Stacking of close-packed layers, with J₁, J₂, J₃, J₄, J₅, K and L

An infinite stack of close-packed layers has each layer in position A, B or C, unlike the one below. Let σᵢ = +1 if the step to layer i is A→B, B→C or C→A, and −1 otherwise. The energy is the sum over i of w = −J₁σᵢ₋₁σᵢ − J₂σᵢ₋₂σᵢ − J₃σᵢ₋₃σᵢ − J₄σᵢ₋₄σᵢ − J₅σᵢ₋₅σᵢ − Kσᵢ₋₅σᵢ₋₃σᵢ₋₂σᵢ − Lσᵢ₋₅σᵢ₋₄σᵢ₋₁σᵢ. Bound the least energy per layer, E₀, over all sequences, for (J₁, J₂, J₃, J₄, J₅, K, L) = (1, −3, −2, −2, 2, −4, −1), (1, −2, −2, 1, 1, −2, 2) and (−2, −1, 1, 3, 3, 2, −3).

Call a layer h if its two neighbours have the same position, and c otherwise. Then σ changes sign exactly at the h layers, so the letters fix every term. A sequence is a walk v → v′ on 16 states, the last four symbols, and w(x) is the cost of appending x. For any function u, u(v′) − u(v) telescopes, so E₀ ≥ min [w + u(v′) − u(v)] over all steps. Any cycle's mean cost is an upper bound, and the best u reaches the minimum mean cycle.

For (1, −3, −2, −2, 2, −4, −1), no step is cheaper than appending c to hhhh, so E₀ ≥ −1 − 3 + 2 − 2 − 2 − 4 − 1 = −11. Let fₖ(v) = min [w + fₖ₋₁(v′)], with f₀ = 0, be the least cost of k steps from v.

v | w(c) | w(h) | f₁ | f₂ | f₃ | f₄ | f₅ | f₆ | f₇ | f₈ | f₉ | f₁₀
cccc | 9 | −9 | −9 | −18 | −23 | −24 | −33 | −34 | −41 | −48 | −55 | −64
ccch | −9 | 9 | −9 | −14 | −15 | −24 | −25 | −32 | −39 | −46 | −55 | −56
cchc | 5 | −5 | −5 | −6 | −15 | −16 | −23 | −30 | −37 | −46 | −47 | −54
cchh | −5 | 5 | −5 | −8 | −11 | −18 | −23 | −32 | −33 | −40 | −45 | −48
chcc | 1 | −1 | −1 | −8 | −13 | −16 | −23 | −26 | −31 | −38 | −45 | −54
chch | −1 | 1 | −1 | −10 | −11 | −18 | −25 | −32 | −41 | −42 | −49 | −54
chhc | −3 | 3 | −3 | −6 | −13 | −18 | −21 | −28 | −29 | −36 | −43 | −50
chhh | 3 | −3 | −3 | −14 | −21 | −28 | −37 | −38 | −45 | −50 | −53 | −60
hccc | 3 | −3 | −3 | −12 | −17 | −20 | −27 | −30 | −35 | −42 | −49 | −58
hcch | −7 | 7 | −7 | −12 | −13 | −22 | −23 | −30 | −37 | −44 | −53 | −54
hchc | −9 | 9 | −9 | −10 | −17 | −22 | −25 | −32 | −35 | −40 | −47 | −54
hchh | 5 | −5 | −5 | −8 | −19 | −26 | −33 | −42 | −43 | −50 | −55 | −58
hhcc | 3 | −3 | −3 | −10 | −15 | −16 | −25 | −26 | −33 | −40 | −47 | −56
hhch | −7 | 7 | −7 | −16 | −17 | −24 | −29 | −32 | −39 | −42 | −47 | −54
hhhc | 7 | −7 | −7 | −14 | −23 | −24 | −31 | −36 | −39 | −46 | −49 | −54
hhhh | −11 | 11 | −11 | −18 | −25 | −34 | −35 | −42 | −47 | −50 | −57 | −60

Cutting the walk into free pieces of k steps gives E₀ ≥ min fₖ/k = −11, −9, −25/3, −17/2, −37/5, −7, −47/7, −25/4, −19/3, −32/5. Karp's algorithm finds the cycle (cchchhhhch) = 10H, which gives E₀ ≤ −27/5, leaving gaps of 34%, 22%, 18%, 19%, 12%, 9.8%, 8.0%, 5.2%, 5.7%, 6.1%. Gaps are relative to the full range of the energy per layer, from the minimum to the maximum mean cycle, 82/5. Take u = min [fₖ + (27/5)k] over k = 0 to 10. Then no excess Δ = w + u(v′) − u(v) + 27/5 is negative:

v | u | Δ(c) | Δ(h)
cccc | −10 | 72/5 | 0
ccch | −32/5 | 0 | 104/5
cchc | −14/5 | 66/5 | 0
cchh | 0 | 2/5 | 2/5
chcc | 0 | 12/5 | 0
chch | −16/5 | 4 | 0
chhc | 0 | 2/5 | 16/5
chhh | −10 | 58/5 | 0
hccc | −4 | 12/5 | 0
hcch | −22/5 | 0 | 84/5
hchc | −18/5 | 0 | 74/5
hchh | −48/5 | 20 | 0
hhcc | −2 | 32/5 | 0
hhch | −26/5 | 0 | 8
hhhc | −34/5 | 86/5 | 0
hhhh | −62/5 | 0 | 82/5

Δ vanishes along hhch → hchc → chcc → hcch → cchc → chch → hchh → chhh → hhhh → hhhc → hhch, which repeats (cchchhhhch), the polytype 10H with layers ABCACBCBCB, so E₀ = (J₁ + J₂ + J₃ + J₄ − 3J₅ + 3K + 3L)/5 = −27/5. No other cycle ties. A cheapest fault, …(cchchhhhch) ccchchhhhch (cchchhhhch)…, pays 12/5 on chcc → hccc. Now vary J₄ alone. As E₀ is concave, certificates at the crossings and limits (not shown) prove the whole table.

a ground state | E₀ | range
(ccch) = 8H | (1 + 2J₄)/2 | J₄ ≤ −35/4
(ccchchhhhch) = 33R | (5J₄ − 47)/11 | −35/4 ≤ J₄ ≤ −20/7
(cchchhhhch) = 10H | (J₄ − 25)/5 | −20/7 ≤ J₄ ≤ 0
(cchch) = 15R | (−25 − J₄)/5 | 0 ≤ J₄ ≤ 5/2
(cchh) = 12R | −3 − J₄ | J₄ ≥ 5/2

For (1, −2, −2, 1, 1, −2, 2), no step is cheaper than appending c to ccch, so E₀ ≥ −1 − 2 − 2 + 1 + 1 − 2 − 2 = −7.

v | w(c) | w(h) | f₁ | f₂ | f₃ | f₄
cccc | 1 | −1 | −1 | −8 | −9 | −16
ccch | −7 | 7 | −7 | −8 | −15 | −16
cchc | 1 | −1 | −1 | −8 | −9 | −14
cchh | −7 | 7 | −7 | −14 | −21 | −22
chcc | 1 | −1 | −1 | −2 | −9 | −14
chch | −7 | 7 | −7 | −8 | −13 | −14
chhc | −7 | 7 | −7 | −14 | −15 | −20
chhh | 1 | −1 | −1 | −2 | −7 | −10
hccc | 3 | −3 | −3 | −10 | −11 | −18
hcch | −1 | 1 | −1 | −6 | −13 | −20
hchc | −1 | 1 | −1 | −6 | −7 | −12
hchh | 3 | −3 | −3 | −4 | −11 | −12
hhcc | 7 | −7 | −7 | −8 | −13 | −20
hhch | −5 | 5 | −5 | −6 | −11 | −12
hhhc | 3 | −3 | −3 | −8 | −9 | −14
hhhh | −1 | 1 | −1 | −4 | −9 | −10

So E₀ ≥ min fₖ/k = −7, −7, −7, −11/2. Karp's algorithm finds the cycle (cchh) = 12R, which gives E₀ ≤ −5, leaving gaps of 20%, 20%, 20%, 5.0%. Gaps are relative to the full range, 10. Take u = min [fₖ + 5k] over k = 0 to 4. Then no excess Δ = w + u(v′) − u(v) + 5 is negative:

v | u | Δ(c) | Δ(h)
cccc | 0 | 6 | 2
ccch | −2 | 0 | 8
cchc | 0 | 6 | 2
cchh | −6 | 0 | 18
chcc | 0 | 6 | 4
chch | −2 | 0 | 14
chhc | −4 | 0 | 16
chhh | 0 | 6 | 4
hccc | 0 | 8 | 0
hcch | 0 | 4 | 0
hchc | 0 | 4 | 4
hchh | 0 | 4 | 2
hhcc | −2 | 14 | 0
hhch | 0 | 0 | 10
hhhc | 0 | 6 | 2
hhhh | 0 | 4 | 6

Δ vanishes along cchh → chhc → hhcc → hcch → cchh, which repeats (cchh), the polytype 12R with layers ABCACABCBCAB, so E₀ = K − J₄ − L = −5. No other cycle ties. A cheapest fault, …(cchh) cchcchh (cchh)…, pays 4 on hcch → cchc, 6 on cchc → chcc and 4 on chcc → hcch, or 14 in all. Now vary J₂ alone.

a ground state | E₀ | range
(ch) = 4H | J₂ − 1 | J₂ ≤ −4
(cchh) = 12R | −5 | −4 ≤ J₂ ≤ 4
(c) = 3C | −1 − J₂ | J₂ ≥ 4

For (−2, −1, 1, 3, 3, 2, −3), no step is cheaper than appending h to ccch, so E₀ ≥ −2 + 1 − 1 − 3 − 3 − 2 − 3 = −13.

v | w(c) | w(h) | f₁ | f₂ | f₃ | f₄
cccc | −3 | 3 | −3 | −10 | −13 | −16
ccch | 13 | −13 | −13 | −14 | −19 | −20
cchc | 11 | −11 | −11 | −14 | −17 | −24
cchh | −1 | 1 | −1 | −6 | −7 | −10
chcc | 13 | −13 | −13 | −16 | −27 | −30
chch | −3 | 3 | −3 | −6 | −13 | −16
chhc | 3 | −3 | −3 | −4 | −9 | −14
chhh | 7 | −7 | −7 | −8 | −9 | −12
hccc | 1 | −1 | −1 | −14 | −15 | −20
hcch | −3 | 3 | −3 | −14 | −17 | −20
hchc | 3 | −3 | −3 | −10 | −13 | −24
hchh | −5 | 5 | −5 | −8 | −9 | −14
hhcc | −3 | 3 | −3 | −4 | −17 | −18
hhch | 1 | −1 | −1 | −6 | −9 | −12
hhhc | −1 | 1 | −1 | −4 | −5 | −18
hhhh | −1 | 1 | −1 | −2 | −5 | −6

So E₀ ≥ min fₖ/k = −13, −8, −9, −15/2. Karp's algorithm finds the cycle (cchch) = 15R, which gives E₀ ≤ −27/5, leaving gaps of 53%, 18%, 25%, 15%. Gaps are relative to the full range, 72/5. Take u = min [fₖ + (27/5)k] over k = 0 to 4. Then no excess Δ = w + u(v′) − u(v) + 27/5 is negative:

v | u | Δ(c) | Δ(h)
cccc | 0 | 12/5 | 4/5
ccch | −38/5 | 102/5 | 0
cchc | −28/5 | 56/5 | 0
cchh | 0 | 22/5 | 24/5
chcc | −54/5 | 26 | 0
chch | 0 | 0 | 42/5
chhc | 0 | 38/5 | 12/5
chhh | −8/5 | 14 | 0
hccc | −16/5 | 48/5 | 0
hcch | −16/5 | 0 | 58/5
hchc | −12/5 | 0 | 24/5
hchh | 0 | 2/5 | 44/5
hhcc | −4/5 | 0 | 6
hhch | 0 | 4 | 22/5
hhhc | 0 | 18/5 | 32/5
hhhh | 0 | 22/5 | 32/5

Δ vanishes along chch → hchc → chcc → hcch → cchc → chch, which repeats (cchch), the polytype 15R with layers ABCACBCABACABCB, so E₀ = (3J₂ + 3J₃ + 3L − J₁ − J₄ − 5J₅ − K)/5 = −27/5. No other cycle ties. A cheapest fault, …(cchch) ch (cchch)…, pays 24/5 on hchc → chch. Now vary K alone.

a ground state | E₀ | range
(cchh) = 12R | K | K ≤ −17/2
(cchchhhhch) = 10H | (3K − 17)/5 | −17/2 ≤ K ≤ −2
(cchch) = 15R | (−25 − K)/5 | −2 ≤ K ≤ 5
(c) = 3C | −1 − K | K ≥ 5